Local energies for a lattice exciton on a graph of five sites and five bonds

The bonds ⟨ij⟩ are 1–2, 2–3, 2–4, 2–5, 4–5. An electron hops with amplitude −t and a hole with −t′. They have energy U on the same site and V on bonded sites. Enclose the lowest eigenvalue E₀ for
  (a) t = 1; t′ = 4 on 4–5 and 3 elsewhere; U = −12; V = −2
  (b) t = 2; t′ = 3; U = −6; V = 0

Bounds are rounded outwards (lower ones down, upper ones up). Percentages come from the rounded numbers as printed.

(a) Let ψ depend on the particles' sites, in the order named. No off-diagonal element is positive, so by Perron–Frobenius some ground state is nonnegative and has every symmetry. Up to the site permutations (1 3) and (4 5), the amplitudes (with their weights) are ψ₁ on [1,1] (2), ψ₂ on [1,2] (2), ψ₃ on [1,3] (2), ψ₄ on [1,4] (4), ψ₅ on [2,1] (2), ψ₆ on [2,2] (1), ψ₇ on [2,4] (2), ψ₈ on [4,1] (4), ψ₉ on [4,2] (2), ψ₁₀ on [4,4] (2), ψ₁₁ on [4,5] (2). The weight w counts the configurations that share an amplitude. H is symmetric for the squared norm Σ wψ², and ⟨H⟩ = Σ wψ(Hψ)/Σ wψ². On the amplitudes, H acts as
  (Hψ)₁ = −12ψ₁ − 3ψ₂ − ψ₅
  (Hψ)₂ = −3ψ₁ − 2ψ₂ − 3ψ₃ − 6ψ₄ − ψ₆
  (Hψ)₃ = −3ψ₂ − ψ₅
  (Hψ)₄ = −3ψ₂ − 4ψ₄ − ψ₇
  (Hψ)₅ = −ψ₁ − ψ₃ − 2ψ₅ − 3ψ₆ − 2ψ₈
  (Hψ)₆ = −2ψ₂ − 6ψ₅ − 12ψ₆ − 6ψ₇ − 2ψ₉
  (Hψ)₇ = −2ψ₄ − 3ψ₆ − 6ψ₇ − ψ₁₀ − ψ₁₁
  (Hψ)₈ = −ψ₅ − ψ₈ − 3ψ₉
  (Hψ)₉ = −ψ₆ − 6ψ₈ − 3ψ₉ − 3ψ₁₀ − 3ψ₁₁
  (Hψ)₁₀ = −ψ₇ − 3ψ₉ − 12ψ₁₀ − 5ψ₁₁
  (Hψ)₁₁ = −ψ₇ − 3ψ₉ − 5ψ₁₀ − 2ψ₁₁
The row sums are −16, −15, −4, −8, −9, −28, −13, −5, −16, −21, −11, so E₀ ≥ −28 (Gershgorin).

For any positive ψ, the lowest level is a weighted average of the entry-by-entry ratios Hψ/ψ, as the overlap of ψ with that nonnegative ground state shows. So the least ratio is a lower bound (Barta), while ⟨H⟩ is an upper bound. ψ = (1, 1, 1, 1, 1, 4, 2, 1, 2, 3, 2) gives Hψ = (−16, −18, −4, −9, −18, −72, −31, −8, −31, −54, −27), with ratios −16, −18, −4, −9, −18, −18, −15.5, −8, −15.5, −18, −13.5. The least gives E₀ ≥ −18, and ⟨H⟩ = (−32 − 36 − 8 − 36 − 36 − 288 − 124 − 32 − 124 − 324 − 108)/(2 + 2 + 2 + 4 + 2 + 16 + 8 + 4 + 8 + 18 + 8) = −574/37 ≤ −15.5135.

ψ = (2, 2, 1, 1, 3, 13, 5, 1, 4, 8, 4) gives Hψ = (−33, −32, −9, −15, −50, −216, −83, −16, −67, −133, −65), with ratios of about −16.5, −16, −9, −15, −16.67, −16.62, −16.6, −16, −16.75, −16.625, −16.25. The least gives E₀ ≥ −67/4 = −16.75, and ⟨H⟩ = (−132 − 128 − 18 − 60 − 300 − 2808 − 830 − 64 − 536 − 2128 − 520)/(8 + 8 + 2 + 4 + 18 + 169 + 50 + 4 + 32 + 128 + 32) = −7524/455 ≤ −16.5362.

Hence −16.75 ≤ E₀ ≤ −16.5362, a gap of 4.7% of the trial energy's depth below the best unsymmetrized configuration (at −12). Numerically (uncertified) E₀ ≈ −16.5585, so the lower bound has 90% of the slack.

(b) Now
  (Hψ)₁ = −6ψ₁ − 3ψ₂ − 2ψ₅
  (Hψ)₂ = −3ψ₁ − 3ψ₃ − 6ψ₄ − 2ψ₆
  (Hψ)₃ = −3ψ₂ − 2ψ₅
  (Hψ)₄ = −3ψ₂ − 3ψ₄ − 2ψ₇
  (Hψ)₅ = −2ψ₁ − 2ψ₃ − 3ψ₆ − 4ψ₈
  (Hψ)₆ = −4ψ₂ − 6ψ₅ − 6ψ₆ − 6ψ₇ − 4ψ₉
  (Hψ)₇ = −4ψ₄ − 3ψ₆ − 3ψ₇ − 2ψ₁₀ − 2ψ₁₁
  (Hψ)₈ = −2ψ₅ − 2ψ₈ − 3ψ₉
  (Hψ)₉ = −2ψ₆ − 6ψ₈ − 2ψ₉ − 3ψ₁₀ − 3ψ₁₁
  (Hψ)₁₀ = −2ψ₇ − 3ψ₉ − 6ψ₁₀ − 5ψ₁₁
  (Hψ)₁₁ = −2ψ₇ − 3ψ₉ − 5ψ₁₀
The row sums are −11, −14, −5, −8, −11, −26, −14, −7, −16, −16, −10, so E₀ ≥ −26.

ψ = (2, 2, 1, 1, 2, 6, 3, 1, 3, 3, 2) gives Hψ = (−22, −27, −10, −15, −28, −86, −41, −15, −39, −43, −30), with ratios of about −11, −13.5, −10, −15, −14, −14.33, −13.67, −15, −13, −14.33, −15. The least gives E₀ ≥ −15, and ⟨H⟩ = (−88 − 108 − 20 − 60 − 112 − 516 − 246 − 60 − 234 − 258 − 120)/(8 + 8 + 2 + 4 + 8 + 36 + 18 + 4 + 18 + 18 + 8) = −911/66 ≤ −13.8030.

ψ = (3, 5, 2, 3, 5, 16, 8, 3, 8, 9, 6) gives Hψ = (−43, −65, −25, −40, −70, −226, −114, −40, −111, −124, −85), with ratios of about −14.33, −13, −12.5, −13.33, −14, −14.125, −14.25, −13.33, −13.875, −13.78, −14.17. The least gives E₀ ≥ −43/3 ≥ −14.3334, and ⟨H⟩ = (−258 − 650 − 100 − 480 − 700 − 3616 − 1824 − 480 − 1776 − 2232 − 1020)/(18 + 50 + 8 + 36 + 50 + 256 + 128 + 36 + 128 + 162 + 72) = −821/59 ≤ −13.9152.

Hence −14.3334 ≤ E₀ ≤ −13.9152, a gap of 5.3% of the trial energy's depth below the best unsymmetrized configuration (at −6). Numerically E₀ ≈ −13.9276, so the lower bound has 97% of the slack.